Building Bazley's bound for ¹A₁, ³E₁ and ¹E₁ in He₅H⁹⁺ (pentagonal pyramid, R = 1.25 bohr)

Two electrons move in the continuum around fixed nuclei: H is the apex of a pentagonal pyramid with every edge R, and He(1), He(2), He(3), He(4) and He(5) go round its base, where R = 1.25. In atomic units Ĥ = h₁ + h₂ + 1/r₁₂, with h = −∇²/2 − 1/r_H − 2/r_He(1) − 2/r_He(2) − 2/r_He(3) − 2/r_He(4) − 2/r_He(5). Energies omit the nuclear repulsion, 5·2/1.25 + 5·4/1.25 + 5·4/2.0225 ≈ 33.889. The point group is C5v, with H at (0, 0, 0.60) and He(1) at (1.06, 0, −0.06) and the others placed by symmetry. In each of the sectors ¹A₁ (totally symmetric), ³E₁ (transforming like x) and ¹E₁, the levels are E₀ ≤ E₁ ≤ …, with each multiplet counted once. Which configurations carry the lower bound on E₀?

Bounds are rounded outwards (lower ones down, upper ones up). Gaps and percentages come from the printed numbers.

The states of h below −4.05 are counted by the eigenvalues above 1 of its Birman–Schwinger kernel. Expanding that in 1710 Sturmians, with a bound on the rest, shows that eigenvalue number 15 is at most 0.958, so there are only 14: 4×a₁ + 3×e₁ + 2×e₂. Gaussian orbitals |i⟩ approximate those, and 2×a₁ + 2×e₁ + e₂ more, marked °, allow for correlation. Bounds on their residuals prove h ≥ Σ eᵢ|i⟩⟨i| − 4.05(1 − P), where P projects on all 22. These are the main ones used below, with their radius about the centre of charge, their mean inverse distance from each kind of centre (which shows where they sit) and their e:

orbital | √⟨r²⟩ | ⟨1/r_H⟩ | ⟨1/r_He(1)⟩ | e
1a₁ | 0.955 | 1.18 | 0.98 | −9.276
1e₁ | 1.15 | 0.87 | 1.01 | −8.007
1e₂ | 1.30 | 0.76 | 1.02 | −6.499
2a₁ | 1.17 | 1.50 | 0.78 | −6.447
3a₁ | 1.4 | 0.88 | 0.80 | −5.652
2e₁ | 1.5 | 0.79 | 0.68 | −4.806
4a₁ | 1.7 | 0.75 | 0.62 | −4.661
3e₁ | 2.0 | 0.60 | 0.60 | −4.208
5a₁° | 1.7 | 0.83 | 0.75 | −3.352
4e₁° | 1.5 | 0.86 | 0.88 | −3.062

Without repulsion a configuration has its bare energy, the sum of its e. A state with an electron outside P is only known to lie above −9.276 − 4.05 = −13.326, a ceiling on every bound from these orbitals. Bazley's projection restores part of the repulsion: by Cauchy–Schwarz, 1/r₁₂ is at least the operator that is (Q r₁₂ Q)⁻¹ on a set Q of configurations and 0 elsewhere, so that replacement lowers every level. A bound is set either by an eigenvalue of the matrix inside Q or by something left outside. Q starts from the lowest configuration. Each later step adds the lowest one outside if that holds the bound down, and otherwise the one that gains most at that step. The first few give a certificate: with their bare energies D on a diagonal and a rounded matrix M ≥ Q r₁₂ Q, completing squares in D + M⁻¹ − x leaves as many negative ones as there are eigenvalues below x. That is done with the exact M⁻¹ and shown rounded, without terms under 0.0005, and rounding M and x can leave it a little below the table's row for the same configurations. The conclusions use each table's last row, and not these short certificates.

¹A₁ has 6·7/2 (a₁⊗a₁) + 5·6/2 (e₁⊗e₁) + 3·4/2 (e₂⊗e₂) = 42 configurations. From above, 64 correlated Gaussians give −17.6016, which leaves 0.9504 to recover from bare (1a₁)².

added to Q | its bare energy | bound set by | E₀ ≥ | recovered
(1a₁)² | −9.276 − 9.276 = −18.552 | Q's matrix | −17.749 | 84.5%
(1e₁)² | −8.007 − 8.007 = −16.014 | Q's matrix | −17.702 | 89.4%
1a₁ 3a₁ | −9.276 − 5.652 = −14.928 | Q's matrix | −17.685 | 91.2%
1a₁ 4a₁ | −9.276 − 4.661 = −13.937 | Q's matrix | −17.678 | 92.0%
(2a₁)² | −6.447 − 6.447 = −12.894 | Q's matrix | −17.672 | 92.6%
(1e₂)² | −6.499 − 6.499 = −12.998 | Q's matrix | −17.667 | 93.1%
1e₁ 3e₁ | −8.007 − 4.208 = −12.215 | Q's matrix | −17.662 | 93.6%
all 42 |  | Q's matrix | −17.637 | 96.3%

For the first three, with x = −17.687:

rows of M | rows of M⁻¹, to four decimals | diagonal of D + M⁻¹ − x
1.246  −0.373  0.255 | 0.8881  0.2069  −0.1151 | 0.0231
−0.373  1.447  −0.277 | 0.2069  0.7652  0.1084 | 2.4382
0.255  −0.277  1.469 | −0.1151  0.1084  0.7212 | 3.4802

The quadratic form is about 3.480(v₃ − 0.033v₁ + 0.031v₂)² + 2.435(v₂ + 0.086v₁)² + 0.0011v₁². Outside Q nothing is below 1a₁ 2a₁ at −15.723, so E₀ ≥ −17.687, against the table's −17.685.

³E₁ has 6·5 (a₁⊗e₁) + 5·3 (e₁⊗e₂) + 3·2/2 (e₂⊗e₂) = 48 configurations. From above, 64 correlated Gaussians give −16.6153, which leaves 0.6677 to recover from bare 1a₁ 1e₁.

added to Q | its bare energy | bound set by | E₀ ≥ | recovered
1a₁ 1e₁ | −9.276 − 8.007 = −17.283 | Q's matrix | −16.677 | 90.8%
1e₁ 3a₁ | −8.007 − 5.652 = −13.659 | Q's matrix | −16.661 | 93.2%
1e₁ 1e₂ | −8.007 − 6.499 = −14.506 | Q's matrix | −16.649 | 95.0%
1a₁ 3e₁ | −9.276 − 4.208 = −13.484 | Q's matrix | −16.644 | 95.7%
1e₁ 2a₁ | −8.007 − 6.447 = −14.454 | Q's matrix | −16.641 | 96.2%
1e₁ 5a₁° | −8.007 − 3.352 = −11.359 | Q's matrix | −16.639 | 96.5%
2a₁ 2e₁ | −6.447 − 4.806 = −11.253 | Q's matrix | −16.637 | 96.8%
all 48 |  | Q's matrix | −16.628 | 98.1%

For the first three, with x = −16.65:

rows of M | rows of M⁻¹, to four decimals | diagonal of D + M⁻¹ − x
1.648  −0.295  −0.264 | 0.6405  0.1025  0.0957 | 0.0075
−0.295  1.719  0.134 | 0.1025  0.6019  −0.0330 | 3.5929
−0.264  0.134  1.623 | 0.0957  −0.0330  0.6344 | 2.7784

The quadratic form is about 3.593(v₂ + 0.029v₁ − 0.009v₃)² + 2.778(v₃ + 0.035v₁)² + 0.0012v₁². Outside Q nothing is below 1e₁ 2a₁ at −14.454, so E₀ ≥ −16.65, against the table's −16.649.

¹E₁ has 6·5 (a₁⊗e₁) + 5·3 (e₁⊗e₂) + 3·4/2 (e₂⊗e₂) = 51 configurations. From above, 128 correlated Gaussians give −16.2125, which leaves 1.0705 to recover from bare 1a₁ 1e₁.

added to Q | its bare energy | bound set by | E₀ ≥ | recovered
1a₁ 1e₁ | −9.276 − 8.007 = −17.283 | Q's matrix | −16.390 | 83.4%
1e₁ 1e₂ | −8.007 − 6.499 = −14.506 | Q's matrix | −16.343 | 87.8%
1a₁ 3e₁ | −9.276 − 4.208 = −13.484 | Q's matrix | −16.324 | 89.6%
1e₁ 4a₁ | −8.007 − 4.661 = −12.668 | Q's matrix | −16.318 | 90.1%
1a₁ 4e₁° | −9.276 − 3.062 = −12.338 | Q's matrix | −16.313 | 90.6%
2a₁ 2e₁ | −6.447 − 4.806 = −11.253 | Q's matrix | −16.308 | 91.1%
(1e₂)² | −6.499 − 6.499 = −12.998 | Q's matrix | −16.305 | 91.4%
all 51 |  | Q's matrix | −16.282 | 93.5%

For the first three, with x = −16.325:

rows of M | rows of M⁻¹, to four decimals | diagonal of D + M⁻¹ − x
1.120  −0.346  −0.240 | 0.9800  0.2099  0.1041 | 0.0220
−0.346  1.570  0.092 | 0.2099  0.6835  −0.0060 | 2.5025
−0.240  0.092  2.073 | 0.1041  −0.0060  0.4947 | 3.3357

The quadratic form is about 3.336(v₃ + 0.031v₁ − 0.002v₂)² + 2.503(v₂ + 0.084v₁)² + 0.0011v₁². Outside Q nothing is below 1e₁ 2a₁ at −14.454, so E₀ ≥ −16.325, against the table's −16.324.

Taking out of the full Q every configuration with an orbital of one symmetry lowers the bounds by:

orbitals | ¹A₁ | ³E₁ | ¹E₁
a₁ | 0.915 (to bare (1a₁)²) | 0.655 (to bare 1a₁ 1e₁) | 1.001 (to bare 1a₁ 1e₁)
e₁ | 0.057 | 0.655 (to bare 1a₁ 1e₁) | 1.001 (to bare 1a₁ 1e₁)
e₂ | 0.006 | 0.014 | 0.062

The full bounds took 29 s. In the vector that attains each (uncertified), the slack comes from the projected repulsion and from replacing h by e. Those two parts reach from the unrounded bound up to that vector's own true energy, and so need not add up to the gap to the Gaussians' upper bound. That gap is also given relative to the ionization energy (the ion's ground energy, from a separate trial function, less this level's upper bound: −9.275 + 17.601 = 8.326 for ¹A₁, −9.275 + 16.615 = 7.340 for ³E₁, −9.275 + 16.212 = 6.937 for ¹E₁).

sector | leading weights | true − projected repulsion | ⟨h₁ + h₂⟩ − bare | gap
¹A₁ | (1a₁)² 0.984, (1e₁)² 0.011, 1a₁ 3a₁ 0.0021 | 0.9109 − 0.8702 = 0.0407 | 0.0020 | 0.0354 (0.43%)
³E₁ | 1a₁ 1e₁ 0.996, 1e₁ 1e₂ 0.0014, 1e₁ 3a₁ 0.0010 | 0.6548 − 0.6445 = 0.0103 | 0.0026 | 0.0127 (0.17%)
¹E₁ | 1a₁ 1e₁ 0.987, 1e₁ 1e₂ 0.0096, 1a₁ 3e₁ 0.0015 | 1.0463 − 0.9621 = 0.0842 | 0.0028 | 0.0695 (1.0%)